A strict-correlation bound on the ground state of five electrons hopping on 8 sites of a face-centred cubic lattice

A finite lattice model has five spin-½ electrons, at most two per site. With coordinates in units of 1/√2, the sites are A (0,1,0), B (0,0,1), C (1,1,1), D (1,0,2), E (0,1,2), F (1,2,2), G (1,1,3), H (0,2,3). The softened Coulomb pair energy 200/√(r² + 1) is rounded to w = 141, 115, 100, 89, 82 at squared distances r² = 1, 2, 3, 4, 5. A pair on one site has w = 200. An attraction −w to each of A and D (−200 on the site itself) gives the rounded site energies v = A −300, B −282, C −282, D −300, E −256, F −215, G −223, H −182. With n_i counting the particles on site i, the Hamiltonian is Ĥ = T + Σ v_i n_i + W, where W is the total repulsion and T hops with amplitude −t = −20 along the bonds AB, AC, BC, BD, BE, CD, CE, CF, DE, DG, EF, EG, EH, FG, FH, GH. E₀ is its lowest eigenvalue.

Bounds are rounded outwards (lower ones down, upper ones up). Gaps come from the printed numbers.

The pair energies are
    A   B   C   D   E   F   G   H
A 200 141 141 100 115 100  82  82
B     200 141 141 141 100 100  89
C         200 141 141 141 115 100
D             200 141 115 141 100
E                 200 141 141 141
F                     200 141 141
G                         200 141
H                             200

Upper bounds. Without hopping, the best configuration (list of occupied sites) is AADDH, with repulsion 200 + 100 + 100 + 82 + 100 + 100 + 82 + 200 + 100 + 100 = 1164 and site energy −1382, so E₀ ≤ −218. A trial vector from diagonalizing 1568 states of least |S_z| gives E₀ ≤ −355.61, with ⟨n⟩ = A 1.58, B 0.39, C 0.26, D 1.08, E 0.29, F 0.34, G 0.46, H 0.60. Gaps are relative to the 137.61 that hopping gains.

Lower bounds. For any potential u, Ĥ = (T + Σ (v_i + u_i) n_i) + (W − Σ u_i n_i). The first part describes free fermions, and is at least the sum of its lowest filled levels, which are rounded down here. The second is classical, and is at least its minimum over the 504 configurations.
1. Take u = 0. The filled levels sum to −2·357.01 − 2·306.97 − 274.44 = −1602.40. The classical minimum is 1109, at ABDFH. So E₀ ≥ −493.40 (gap 100%).
2. Take u = −v, which leaves bare hopping. The filled levels sum to −2·85.50 − 2·36.70 − 6.30 = −250.70. The classical minimum is 1164 − 1382 = −218, at AADDH. So E₀ ≥ −468.70 (gap 82%).
3. Take the mean field of the trial occupations, Σ_{j≠i} w_ij ⟨n_j⟩ + 100⟨n_i⟩, rounded and shifted: u = (0, 113, 146, 51, 140, 70, 58, 0). The filled levels sum to −2·307.49 − 2·269.32 − 212.76 = −1366.38. The classical minimum is 1376 − 603 = 773, at BCCEG. So E₀ ≥ −593.38 (gap 173%).
4. Maximize over u, which is Kohn–Sham theory with the strictly correlated functional, and round: u = (87, 87, 120, 96, 109, 53, 52, 0). The filled levels sum to −2·263.20 − 2·225.06 − 204.07 = −1180.59. The classical minimum is 1217 − 431 = 786, at AADEG (tied with AADFG, ABCDH, ABCGH, ABDFG and ABDFH). So E₀ ≥ −394.59 (gap 28%).

Before u is rounded, mixtures of the free ground states and of the classical minima share one density, A 1.37, B 0.63, C 0.30, D 0.91, E 0.33, F 0.37, G 0.46, H 0.63 (uncertified). The determinant of the filled levels is itself a trial state, with energy at most −337.7. The gap of 38.98 has two sources: the trial vector lies 10.63 above step 4's sum of levels and 28.35 above its classical minimum. Eight of the vector's likeliest configurations are
configuration | repulsion W | Σu | W − Σu above its minimum | probability
AADDH | 1164 | 366 | 12 | 0.068
AADGH | 1110 | 322 | 2 | 0.067
AADEH | 1176 | 379 | 11 | 0.052
AADFG | 1161 | 375 | 0 | 0.041
AADFH | 1120 | 323 | 11 | 0.037
ABDGH | 1117 | 322 | 9 | 0.037
AADEG | 1217 | 431 | 0 | 0.035
AACDH | 1187 | 390 | 11 | 0.029

Changing the hopping, with u optimized anew and each gap relative to that hopping's gain:
t | E₀ ≥, with u = 0 | E₀ ≥, best u | E₀ ≤ | gap
3 | −379.6 | −224.62 | −221.78 | 75%
8 | −403.0 | −262.69 | −245.90 | 60%
20 | −493.4 | −394.59 | −355.61 | 28%
30 | −596.8 | −512.16 | −465.07 | 19%
80 | −1194.4 | −1123.74 | −1061.07 | 7.4%
300 | −3938.9 | −3858.81 | −3793.36 | 1.8%